Bounds on the spin states of a dimer of σ-, π- and δ-bonded ions with 12 electrons

The cluster has eight orbitals and 12 electrons, with model parameters in eV:
- ions A and B: orbitals σ, π, π′ and δ at ε = 0; U = 2.5, J = 0.5
Each atom has Σ εᵢnᵢ + U Σ nᵢ↑nᵢ↓, plus Kanamori's (U − 5J/2)nᵢnⱼ − 2J Sᵢ·Sⱼ + J(c†ᵢ↑c†ᵢ↓cⱼ↓cⱼ↑ + h.c.) for each pair of its orbitals. The hopping −t Σσ (c†ᵢσ cⱼσ + h.c.) has t = 2.8 for A(σ)–B(σ); t = 1.4 for A(π)–B(π) and A(π′)–B(π′); t = 0.35 for A(δ)–B(δ).

E(S) is this finite model's lowest energy with total spin S, measured from 42 eV, the rounded minimum without hopping. Which spin is lowest, and how much of the Hilbert space does a proof need?

Bounds are rounded outwards (lower ones down, upper ones up, after a tiny safety margin that can shift even round values). Differences and percentages come from the printed numbers.

Write n(s) for an atom with n electrons and spin s. The atomic multiplets used below are
- A and B: 4(2) at 6; 4(1) at 8 and 9; 4(0) at 9 and 10; 5(3/2) at 13; 5(1/2) at 14.5 and 16; 6(1) at 21; 6(0) at 22 and 24; 7(1/2) at 30; 8(0) at 40

Sort the states of spin S into classes by the multiplet on each atom, merging classes that differ by a symmetry of the bond pattern. If a state's parts have lengths xₖ, then ⟨H⟩ ≥ Σ fₖxₖ² − 2Σ τₖₗxₖxₗ, where fₖ is class k's atomic energy and τₖₗ, for l < k, is the norm of the hopping between two classes. So this comparison matrix's lowest eigenvalue bounds E(S) from below. H also conserves the parity of the electron count in each of {A(σ), B(σ)}, {A(π), B(π)}, {A(π′), B(π′)} and {A(δ), B(δ)}, so each parity sector can have its own matrix, and E(S) is at least the least of their bounds. Numerically a lowest state lies in (even, odd, odd, even) for S = 0 and 1 and (odd, odd, odd, odd) for S = 2. There the matrix has seven classes for S = 0, eight classes for S = 1 and three classes for S = 2.

class | A B | f | τ to earlier rows, S = 0 | τ to earlier rows, S = 1 | τ to earlier rows, S = 2 | x² at the bound, S = 1 | true weight
1 | 6(1) 6(1) | 0 | – | – | – | 0.185 | 0.193
2 | 6(1) 6(0) | 1 | no such state | – | no such state | 0.248 | 0.260
3 | 7(1/2) 5(3/2) | 1 | no such state | 1.62 to 1, 3.24 to 2 | 5.26 to 1 | 0.166 | 0.188
4 | 6(0) 6(0) | 2 | – | no such state | no such state | – | –
5 | 7(1/2) 5(1/2) | 2.5 | 4.65 to 1, 4.53 to 4 | 3.80 to 1, 4.21 to 2 | no such state | 0.235 | 0.230
6 | 6(1) 6(0) | 3 | no such state | 1.63 to 3, 1.41 to 5 | no such state | 0.037 | 0.022
7 | 6(0) 6(0) | 4 | 2.15 to 5 | no such state | no such state | – | –
8 | 7(1/2) 5(1/2) | 4 | 2.82 to 1, 2.30 to 4, 2.29 to 7 | 2.30 to 1, 2.81 to 2, 2.29 to 6 | no such state | 0.075 | 0.057
9 | 8(0) 4(2) | 4 | no such state | no such state | 3.45 to 3 | – | –
10 | 8(0) 4(1) | 6 | no such state | 2.30 to 3, 2.56 to 5 | no such state | 0.027 | 0.028
11 | 8(0) 4(0) | 7 | 3.45 to 5 | no such state | no such state | – | –
12 | 8(0) 4(1) | 7 | no such state | 2.30 to 3, 1.99 to 5, 1.62 to 8 | no such state | 0.027 | 0.022
13 | 8(0) 4(0) | 8 | 3.04 to 5, 1.62 to 8 | no such state | no such state | – | –

With their entries unrounded, the matrices' lowest eigenvalues are at least −6.778, −7.289 and −5.392. Next, keep all states below a cut in f. Alone they give an upper bound. Keeping their coupling to the rest, whose own block is replaced by floors from its comparison matrix, gives a lower bound. For S = 1 the cuts keep 36, 304, 348 and 378 of 378 states. The last row is a verified diagonalization, and the others took 0.5 s in all.

method | E(0) | E(1) | E(2)
classes by charge alone | ≥ −6.805 | ≥ −7.551 | ≥ −5.392
classes by multiplet | ≥ −8.098 | ≥ −8.569 | ≥ −5.392
classes by multiplet and parity | ≥ −8.098 | ≥ −7.289 | ≥ −5.392
cut at 1 eV | [−8.098, 0.001] | [−7.289, 0.001] | [−5.392, 0.001]
cut at 3 eV | [−7.328, −4.780] | [−6.582, −5.099] | [−5.155, −4.780]
cut at 6 eV | [−6.104, −5.560] | [−6.489, −5.849] | [−5.155, −5.154]
cut at 10 eV | [−6.104, −6.103] | [−6.489, −6.488] | [−5.155, −5.154]
all states | [−6.1032, −6.1031] | [−6.4882, −6.4881] | [−5.1546, −5.1545]

For S = 1 the multiplet bound in the sector shown misses the last row's upper end by 0.8009 eV, or 12% of |E(1)|, which measures the gain from hopping. Making the true state's couplings between classes all negative changes nothing, so the slack comes from its parts not attaining the norms and floors. Finer classes needn't help: for S = 0 and 1, splitting the charge classes by multiplet lowers the bound. The ground state is a triplet, and the singlet is 384.9 to 385.1 meV higher. Given its upper bound, the rows down to the cut at 6 eV already exclude the other spins shown. Comparing the bounds by multiplet and parity with each other would wrongly favour S = 0.

With every hopping scaled, the bound by multiplet and parity and a numerical eigenvector give these brackets.

factor | E(0) | E(1) | E(2) | width/|E(1)|
0.25 | [−0.848, −0.655] | [−0.870, −0.749] | [−0.957, −0.934] | 16%
0.5 | [−2.980, −2.239] | [−2.859, −2.516] | [−2.376, −2.292] | 14%
1.5 | [−13.451, −10.171] | [−11.853, −10.592] | [−8.478, −8.076] | 12%
2 | [−18.870, −14.299] | [−16.459, −14.738] | [−11.589, −11.019] | 12%